70 bosons on Haldane's sphere at 2l = 11 with V₀ repulsion

N = 70 bosons share the 12 orbitals of one Landau level on a sphere, a finite shell with l = 11/2. That is one flux quantum below the value 2l = (1/5) N − 2 of the Read–Rezayi ν = 5 state. With n_m the number of pairs of angular momentum 2l − m (m even), and Haldane's pseudopotentials V_m as coefficients,
H = n₀.
Bound the ground-state energy E.

Bounds are rounded outwards (lower ones down, upper ones up), and the certificate's constant down. Gaps come from the printed numbers.

The 6 numbers n_m ≥ 0 sum to 2415. Spread evenly over the pair states they give 712.12, the mean energy of all 1.2×10¹³ states. The occupations 11 0 0 0 35 0 0 0 0 0 24 0 of the L_z orbitals give E ≤ 456.03. An unrestricted condensate (0.1 s) gives E ≤ 463.66. Gaps to the best upper bound are given as shares of the 256.09 gained below that mean.

Minimizing ⟨H⟩ over mean n_m, under conditions that every state obeys, bounds E from below. The rank-k density multipole has the square G_k = 70 + 2 Σ R_k(m) n_m ≥ 0, where the 6j symbol in R_k(m) = 12(−1)^m{11/2 11/2 11−m; 11/2 11/2 k} makes it a polynomial in x = (11 − m)(12 − m)/71.5 − 1: R₁ = x, R₂ = (429 x² + 6 x − 143)/280.
The G_k with k ≤ 1 leave the bound at the trivial 0.
With G₁ and G₂ alone, the minimum 140.72 has n₀ ≈ 140.726, n₂ ≈ 1670.97 and n₁₀ ≈ 603.30, where R₂ ≈ 0.604, −0.403, 0.916 and G₁ = G₂ = 0. Dually, with rounded multipliers, every V_m ≥ 0.0765 + 0.6548 R₁ + 0.6111 R₂, and Σ R_k n_m ≥ −35, so E ≥ 2415·0.0765 − 35·1.2659 ≥ 140.44.
With G₁, …, G₃ alone, the minimum 393.61 has n₀ ≈ 393.618, n₂ ≈ 1045.66, n₆ ≈ 688.58 and n₈ ≈ 287.14, where R₃ ≈ 0.363, −0.393, 0.408, −0.167 and G₁ = G₂ = G₃ = 0. Dually, again with rounded multipliers, every V_m ≥ 0.1812 + 0.4910 R₁ + 0.5095 R₂ + 0.2629 R₃, so E ≥ 2415·0.1812 − 35·1.2634 ≥ 393.37.
With G₁, …, G₄ alone, the minimum 407.53 has n₀ ≈ 407.535, n₂ ≈ 980.20, n₄ ≈ 77.92, n₆ ≈ 781.98 and n₁₀ ≈ 167.37, where R₄ ≈ 0.181, 0.055, 0.276, −0.390, 0.720 and G₁ = G₂ = G₃ = G₄ = 0.
Each row gives the bound, and the multipole that its minimum violates most, both from unrounded n_m.
conditions | E ≥ | gap | worst multipole | time
G_k, k ≤ 1 | 0.00 | 178% | G₂ = −1988 | <1 ms
G_k, k ≤ 2 | 140.72 | 123% | G₃ = −2144 | <1 ms
G_k, k ≤ 3 | 393.61 | 24% | G₄ = −310 | <1 ms
G_k, k ≤ 4 | 407.53 | 19% | all ≥ 0 | <1 ms

A rounded certificate for the full linear program subtracts
0.2302 G₁ + 0.2376 G₂ + 0.1564 G₃ + 0.0584 G₄
from H, leaving the constant −47.782000 and pair energies ≥ 0.188372. So E ≥ 2415·0.188372 − 47.782000 ≥ 407.13. The best trial state's excess of 48.90 over that sits, by unrounded values, in G₂ (30%), G₃ (25%), G₁ (21%), G₄ (12%) and n₈ (11%), with the other 1% in smaller terms. The unrounded certificate, which isn't printed, proves the stronger 407.53.

In all, 407.53 ≤ E ≤ 456.03, with the lower bound from the unrounded certificate.

The mean n_m at each optimum, and the structure factor from all the unrounded n_m (uncertified):
m | x | spread evenly | linear program | best trial
0 | 0.85 | 712.12 | 407.54 | 456.02
2 | 0.26 | 588.27 | 980.20 | 860.22
4 | −0.22 | 464.42 | 77.92 | 318.43
6 | −0.58 | 340.58 | 781.98 | 399.60
8 | −0.83 | 216.73 | 0 | 360.43
10 | −0.97 | 92.88 | 167.37 | 20.31
G_k/70 for k = 1, …, 11, linear program: 0, 0, 0, 0, 9.71, 21.15, 0.26, 0.44, 11.91, 6.07, 6.73.
Best trial: 0.65, 0.88, 1.13, 1.38, 12.89, 8.03, 8.16, 5.23, 4.03, 9.52, 6.14.

Adding ⟨H⟩ ≤ 456.03 and extremizing each quantity proves that every ground state has 690.90 ≤ ⟨n₂⟩ ≤ 1022.15, ⟨G₅⟩ ≤ 1073.23 and G₁ ≤ 210.7. As L(L + 1) = 35.75 G₁, its angular momentum is L ≤ 86, out of a possible 385.